An exciton in a square quantum well

An electron and a hole with m_h/m_e = 1 lie between hard walls at z = 0 and 1.5. With p their relative momentum in the plane and r their distance, H = ½p² − 0.25∂²/∂z_e² − 0.25∂²/∂z_h² − 1/r, in effective atomic units. In the continuum, enclose E, the second level with L_z = 0 that is even about the midplane, measured from (2/9)π².

Bounds are rounded outwards (lower ones down, upper ones up), with the costs Δ rounded down, and θ and the lowest K up. Percentages come from the printed bounds, and the one after “at most” is rounded up.

With ρ the distance in the plane, 1/r ≤ 1/ρ gives the two-dimensional level n = 3/2, E ≥ −2/9.

Subband n is sin(nπz/1.5). The next six pairs of electron and hole subbands of even parity, (2, 2), (1, 3), (3, 1), (3, 3), (2, 4) and (4, 2), cost 3, 4, 4, 8, 9 and 9 times (2/9)π² more than the lowest, or at least Δ = 6.57, 8.77, 8.77, 17.5, 19.7 and 19.7. Hydrogen's ground state gives ⟨1/r⟩ ≤ √(2⟨K⟩) for the whole kinetic energy K. The ratio of that bound to K's excess over the threshold falls as K grows. So in the higher subbands it is greatest at their lowest K, about 8.78, where it's √17.56/6.57 ≤ θ = 0.64. So 0.36Δ is left after the attraction. Let V(ρ) be the elements of 1/r from the lowest subband, with V₁ the diagonal one. Keeping that subband alone, the planar well of depth V₁ bounds E from above. Completing a square with each higher subband's remaining cost gives the deeper well W = V₁ + ΣV²/(0.36Δ), which bounds it from below. The table shows three of the V. Its W sums five, unrounded, and charges the rest of the variance to the sixth Δ.
ρ | 1/ρ | V₁ | V to (2, 2) | V to (1, 3) | V to (3, 1) | variance of 1/r | W | 0.96/ρ + 0.012
0.06 | 16.7 | 5.35 | 2.1 | −1.1 | −1.1 | 18 | 9.66 | 16.0
0.1 | 10.0 | 4.36 | 1.5 | −0.80 | −0.80 | 7.1 | 6.26 | 9.61
0.2 | 5.00 | 3.09 | 0.81 | −0.44 | −0.44 | 1.5 | 3.55 | 4.81
0.3 | 3.33 | 2.42 | 0.49 | −0.27 | −0.27 | 0.47 | 2.58 | 3.21
0.6 | 1.67 | 1.46 | 0.15 | −0.087 | −0.087 | 0.041 | 1.47 | 1.61
1 | 1.00 | 0.942 | 0.050 | −0.029 | −0.029 | 0.0042 | 0.943 | 0.972
2 | 0.500 | 0.491 | 0.0081 | −0.0047 | −0.0047 | 1.1e-4 | 0.491 | 0.492
4 | 0.250 | 0.249 | 0.0011 | −6.5e-4 | −6.5e-4 | 2.1e-6 | 0.249 | 0.252
6 | 0.167 | 0.166 | 3.3e-4 | −2.0e-4 | −2.0e-4 | 1.9e-7 | 0.166 | 0.172
10 | 0.100 | 0.0999 | 7.3e-5 | −4.3e-5 | −4.3e-5 | 9.1e-9 | 0.0999 | 0.108
The last column is proved to exceed W, so E ≥ −0.012 − 0.96²/(2·1.5²) ≥ −0.217. The mean squared separation along z is 2.25·(1/6 − 1/π²) ≈ 0.147, so far out V₁ ≈ 1/ρ − 0.0735/ρ³.

Fine staircases put V₁'s level between −0.1669 and −0.1663, so E ≤ −0.1663. All the V² add up to the variance of 1/r in the lowest subband, so W's sum can stop after a few terms, with the remainder charged to the next Δ:
terms | next Δ | lower | gap/binding | seconds
0 | 6.57 | −0.1967 | 18% | 0.6
1 | 8.77 | −0.1897 | 14% | 0.7
2 | 8.77 | −0.1897 | 14% | 0.7
3 | 17.5 | −0.1821 | 9.5% | 0.7
5 | 19.7 | −0.1814 | 9.1% | 0.7
So one subband misses at most 9.1% of the binding energy, which is taken at the upper bound. The staircases' own error is 4.0% of the last gap.

The one-subband state has ⟨ρ⟩ ≈ 4.61 and ⟨V₁⟩ ≈ 0.305, and ⟨V²⟩/Δ is 0.013/6.57 ≈ 0.0020 for (2, 2), 0.0038/8.77 ≈ 4.3e-4 for (1, 3), 0.0038/8.77 ≈ 4.3e-4 for (3, 1), 0.0059/17.5 ≈ 3.4e-4 for (3, 3) and 0.0014/19.7 ≈ 7.1e-5 for (2, 4) (uncertified).

Scaling the width, with each E measured from its own subband:
width | θ | lower | upper | gap/binding
0.45 | 0.2 | −0.19503 | −0.19397 | 0.55%
0.9 | 0.39 | −0.18328 | −0.17946 | 2.1%
1.2 | 0.52 | −0.18000 | −0.17232 | 4.5%
1.5 | 0.64 | −0.1814 | −0.1663 | 9.1%
1.8 | over 0.75 | not tried | – | –